A trapped particle with a non-parabolic dispersion

(a) A particle in three dimensions has the energy K + 9r², with ħ = 1 and K = 9p⁶/4 − 9p⁴/2, where p is the size of its momentum. Enclose its lowest level, written 9E₀.
(b) Enclose its lowest level with angular momentum ℓ = 2, written 9E₀. The rest is as in (a).

Bounds are rounded outwards (lower ones down, upper ones up). Gaps and percentages come from the rounded numbers as printed.

(a) In momentum space the trap acts as the kinetic energy and K as the potential. Renaming p as r and dividing by 9 gives H = −∇² + V. Here V = r⁶/4 − r⁴/2. The ground state has no node, so work among radial states. Here ∇²ψ = ψ″ + 2ψ′/r, with weight r².

For real W(r), integrating ‖ψ′ + Wψ‖² by parts gives H = A†A + U, with A = d/dr + W and U = V + div W − W², where div W = W′ + 2W/r (it is enough to treat ψ that vanish near r = 0). As A†A ≥ 0, E₀ ≥ inf U, and a number lies under U if the difference can be written with no negative term.

With W = ar, U = r⁶/4 − r⁴/2 − a²r² + 3a, and inf U is largest near a = 0.821. For W = r,
  div W = 3 and W² = r²
  U = r⁶/4 − r⁴/2 − r² + 3
  U − 1 = r⁶/4 − r⁴/2 − r² + 2 = (r² − 2)²(r²/4 + 1/2) ≥ 0
so E₀ ≥ 1.

With W = br³ + a, U = (1/4 − b²)r⁶ − r⁴/2 − 2abr³ + 5br² − a² + 2a/r, and inf U is largest near a = 0.526 and b = 0.410. For W = 2r³/5 + 8/15,
  div W = 2r² + 16/(15r) and W² = 4r⁶/25 + 32r³/75 + 64/225
  U = 9r⁶/100 − r⁴/2 − 32r³/75 + 2r² − 64/225 + 16/(15r)
  r(U − 23/12) = 9r⁷/100 − r⁵/2 − 32r⁴/75 + 2r³ − 1981r/900 + 16/15 = (r − 5/6)²[r(r − 5/3)²(9r²/100 + 9r/20 + 15/16) + (247/300)(r − 4/3)² + 89r/1600 + 89/3600] + (1/64)(r − 7/5)² + 499r/518400 + 469/194400 ≥ 0
so E₀ ≥ 23/12 > 1.916.

Upper bound. The mean energy of any trial state is at least E₀. The state ψ = e^(−ar²/2) has ⟨rⁿ⁺²⟩/⟨rⁿ⟩ = (n + 3)/(2a), and kinetic energy 3a/2. So ⟨H⟩ = 3a/2 + 105/(32a³) − 15/(8a²), which has a minimum near a = 1.34, and a = 3/2 gives E₀ ≤ 9/4 + 35/36 − 5/6 = 43/18 < 2.389.

A more flexible state does better. Take ψ = (1 + 4r²/3)φ with φ = e^(−r²), so that ψ′/φ = 2r/3 − 8r³/3. Averaging over the normalized φ², ⟨rⁿ⁺²⟩/⟨rⁿ⟩ = (n + 3)/4, so ⟨r²⟩ = 3/4, ⟨r⁴⟩ = 15/16, ⟨r⁶⟩ = 105/64, ⟨r⁸⟩ = 945/256 and ⟨r¹⁰⟩ = 10395/1024. Then
  norm = ⟨16r⁴/9 + 8r²/3 + 1⟩ = 5/3 + 2 + 1 = 14/3
  kinetic = ⟨64r⁶/9 − 32r⁴/9 + 4r²/9⟩ = 35/3 − 10/3 + 1/3 = 26/3
  potential = ⟨4r¹⁰/9 − 2r⁸/9 − 13r⁶/12 − r⁴/2⟩ = 1155/256 − 105/128 − 455/256 − 15/32 = 185/128
and E₀ ≤ (26/3 + 185/128)/(14/3) = 3883/1792 < 2.167.

So 1.916 ≤ E₀ ≤ 2.167, a gap of 10% of the zero-point energy (2.40). Numerically (uncertified) E₀ ≈ 2.1052. On the same scale the lower bounds 1.000 and 1.916 miss it by 46% and 7.9%, and the upper bounds 2.389 and 2.167 by 12% and 2.6%.

(b) Here V = r⁶/4 − r⁴/2. Writing ψ = r²Yf(r), with Y a spherical harmonic, makes f a radial function in 7 dimensions, with ∇²f = f″ + 6f′/r and weight r⁶.

For real W(r), integrating ‖f′ + Wf‖² by parts gives H = A†A + U, with A = d/dr + W and U = V + div W − W², where div W = W′ + 6W/r (it is enough to treat f that vanish near r = 0).

With W = ar, U = r⁶/4 − r⁴/2 − a²r² + 7a, and inf U is largest near a = 1.43. For W = 3r/2,
  div W = 21/2 and W² = 9r²/4
  U = r⁶/4 − r⁴/2 − 9r²/4 + 21/2
  U − 45/8 = r⁶/4 − r⁴/2 − 9r²/4 + 39/8 = (r² − 5/2)²(r²/4 + 23/32) + (1/32)(r² − 7/2)² ≥ 0
so E₀ ≥ 45/8 > 5.62.

Upper bound. The state f = e^(−ar²/2) has ⟨rⁿ⁺²⟩/⟨rⁿ⟩ = (n + 7)/(2a), and kinetic energy 7a/2. So ⟨H⟩ = 7a/2 + 693/(32a³) − 63/(8a²), which has a minimum near a = 1.80, and a = 2 gives E₀ ≤ 7 + 693/256 − 63/32 = 1981/256 < 7.74.

A more flexible state does better. Take f = (1 + 2r²)φ with φ = e^(−5r²/4), so that f′/φ = 3r/2 − 5r³. Averaging over the normalized φ², ⟨rⁿ⁺²⟩/⟨rⁿ⟩ = (n + 7)/5, so ⟨r²⟩ = 7/5, ⟨r⁴⟩ = 63/25, ⟨r⁶⟩ = 693/125, ⟨r⁸⟩ = 9009/625 and ⟨r¹⁰⟩ = 27027/625. Then
  norm = ⟨4r⁴ + 4r² + 1⟩ = 252/25 + 28/5 + 1 = 417/25
  kinetic = ⟨25r⁶ − 15r⁴ + 9r²/4⟩ = 693/5 − 189/5 + 63/20 = 2079/20
  potential = ⟨r¹⁰ − r⁸ − 7r⁶/4 − r⁴/2⟩ = 27027/625 − 9009/625 − 4851/500 − 63/50 = 44667/2500
and E₀ ≤ (2079/20 + 44667/2500)/(417/25) = 50757/6950 < 7.31.

So 5.62 ≤ E₀ ≤ 7.31, a gap of 22% of the height above the bottom of the well (7.52). Numerically (uncertified) E₀ ≈ 7.219. On the same scale the lower bound misses it by 21%, and the upper bounds 7.74 and 7.31 by 6.9% and 1.2%.